Frustrating spins 2 on a triangular bipyramid

All 5 sites have spin s = 2. H = Σ J Sᵢ·Sⱼ over 9 bonds:
J = 4 on 1–5, 2–4, 3–5
J = 1 on 1–2, 2–3
J = x on 1–3, 1–4, 2–5, 3–4
As x rises from 0, bound the first point x* at which the ground state's total spin changes.

Bounds are rounded outwards (lower ones down, upper ones up), and the intercepts and slopes of the states' lines are rounded up. Percentages come from the printed bounds.

Write H = A + xB. For x ≤ 0, Lieb–Mattis applies to the sublattices {1,3,4} and {2,5}, of spins 3×2 = 6 and 2×2 = 4, so S = 2. Let E be the lowest energy with S = 2, and F that of the other 10 sectors. Certified diagonalization (<0.1 s) gives, at x = 0:
S | multiplets | energy ≥ | slope ⟨B⟩ ≤
0 | 16 | −57.252 | 1.967
1 | 45 | −63.978 | 6.409
2 | 65 | −69.155 | 13.837
3 | 70 | −62.097 | 13.519
4 | 64 | −52.364 | 14.015
5 | 51 | −40.300 | 14.351
The 5 sectors left out have energy ≥ −25.946.

Split B into solvable pieces, with S(…) summing spins:
  0.5 S(1,3,4)² ≥ 0
  S₂·S₅ ≥ −2×(2 + 1) = −6
Subtract the squares' s(s+1) terms, 1.5×6 = 9. So B ≥ −6 − 9 = −15. By Weyl, F ≥ −63.978 − 15x while E's state at x = 0 gives E ≤ −69.154 + 13.837x, so x* ≥ 5.176/28.837 ≥ 0.179.

E and F are concave, so they lie above their chords and below their states' lines ⟨A⟩ + x⟨B⟩. The spin holds while one of E's lines is under F's chords, and has changed once one of F's lines is under E's chords. A coarse scan first finds the spin changed at x = 3, so start there.
x = 3: E ≥ −78.219 with line −49.655 − 9.52x, and F ≥ −78.223 (S = 1) with line −43.684 − 11.512x.
  −69.154 + 13.837x minus F's chord is −5.176 at 0 and 50.58 at 3, so x* ≥ 3×5.176/55.756 ≥ 0.27.
  −43.684 − 11.512x minus E's chord is 25.471 at 0 and −0.001 at 3, so x* ≤ 3×25.471/25.472 ≤ 3.00.
x = 2: E ≥ −69.097 with line −51.895 − 8.6x, and F ≥ −67.113 (S = 1) with line −45.933 − 10.589x.
  −69.154 + 13.837x minus F's chord is −5.176 at 0 and 25.633 at 2, so x* ≥ 2×5.176/30.809 ≥ 0.33.
  −43.684 − 11.512x minus E's chord is 2.389 at 2 and −0.001 at 3, so x* ≤ 2 + 1×2.389/2.39 ≤ 2.9996.
x = 1: E ≥ −61.718 with line −56.858 − 4.858x, and F ≥ −60.632 (S = 1) with line −59.972 − 0.659x.
  −69.154 + 13.837x minus F's chord is −5.176 at 0 and 5.315 at 1, so x* ≥ 1×5.176/10.491 ≥ 0.49.
x = 0.7: E ≥ −61.298 with line −64.175 + 4.112x, and F ≥ −60.821 (S = 1) with line −62.191 + 1.96x.
  [0, 0.7] is safe: at worst, where two of E's lines meet at 4.979/9.725, −62.069 < −61.669.
  [0.7, 1] is safe: at worst, where two of E's lines meet at 7.317/8.97, −60.820 < −60.749.
  [1, 2] is safe: at worst, where two of E's lines meet at 4.963/3.742, −63.301 < −62.747.
  −49.655 − 9.52x minus F's chord is −1.582 at 2 and 0.008 at 3, so x* ≥ 2 + 1×1.582/1.59 ≥ 2.9949.

So 2.9949 ≤ x* ≤ 2.9996. The width is 0.16% of the lower end, and Weyl's bound reached 6.0% of that end. To first order in x, S = 1 would cross at (−63.978 + 69.155)/(13.837 − 6.409) ≈ 0.697. Classical spins start to cant near 0.528. Further diagonalization finds a ground state with S = 1 at x = 3.01 and 5; S = 0 at x = 10.